Inner projections for two particles on a sphere, with van der Waals repulsion

Two spin-½ fermions on the surface of a sphere in ℝ³ have H = −½(∇₁² + ∇₂²) + V, with V = 5/r⁶ along the chord r, for unit radius. E is the lowest level of symmetry ³P°, whose states are functions of r times z₁ − z₂.

Bounds are rounded outwards (lower ones down, upper ones up). Gaps come from the printed numbers.

Write the state as f(r) times the free state with orbital momenta 0 and 1. On f, H = 1 + K + V, and means ⟨…⟩ have the weight r³ on [0, 2]. Here Krᵏ = ¼k(k + 4) rᵏ − k(k + 2) rᵏ⁻², so Kr = −3/r + (5/4)r and Kr² = −8 + 3r². Its levels are 0, 3, 8, … ⟨Krᵏ⟩ = 0 and ⟨r⟩ = 8/5 give ⟨r⁻¹⟩ = 2/3, ⟨r²⟩ = 8/3, ⟨r³⟩ = 32/7, ⟨r⁴⟩ = 8, ⟨r⁵⟩ = 128/9, ⟨r⁶⟩ = 128/5, ⟨r⁷⟩ = 512/11, ⟨r⁸⟩ = 256/3, ⟨r⁹⟩ = 2048/13 and ⟨r¹⁰⟩ = 2048/7.

Schwarz's inequality gives V ≥ |g⟩⟨g|/⟨g²/V⟩ for any g. Choosing g = (K − ε)f makes this weaker repulsion solvable: it lifts as many of K's levels above ε as the quadratic form G = ⟨fg⟩ + ⟨g²/V⟩ has negative directions. Try f = 1, with Kf = 0 and 1/V = r⁶/5:
⟨r⁶f²⟩ = ⟨r⁶⟩ = 128/5.
So G = (128/25)ε² − ε, negative from 0 to 0.195. Hence E − 1 ≥ 0.195.

At ε = 0.563, one level must be lifted:
f = 1 − 1.9r + 0.27r²
g = 5.7/r − 2.723 − 1.3053r + 0.65799r²
⟨fg⟩ ≈ −0.598528
⟨g²/V⟩ ≈ 0.598250.
G ≈ −0.000278 < 0, so E − 1 ≥ 0.563. Bazley's projection on 1, 2, 4, 8 and 16 of K's eigenfunctions gives 0.195, 0.420, 0.5716, 0.57656 and 0.5775240.

Building f from the first n of 1, r, r², …, with Rayleigh–Ritz in r², r³, r⁴, …, encloses E − 1. Gaps are relative to V's shift of this level, about 0.578.
n | lower | upper | gap | time
2 | 0.51 | 0.65 | 24% | 9 ms
3 | 0.563 | 0.594 | 5.4% | 10 ms
4 | 0.565 | 0.584 | 3.3% | 10 ms
6 | 0.5764 | 0.5785 | 0.36% | 20 ms
8 | 0.57728 | 0.57793 | 0.11% | 30 ms
12 | 0.577518 | 0.577541 | 0.0040% | 60 ms
16 | 0.5775281 | 0.5775304 | 0.00040% | 0.11 s
24 | 0.577529381 | 0.577529401 | 3.5×10⁻⁶% | 0.25 s
So 1.577529381 ≤ E ≤ 1.577529401.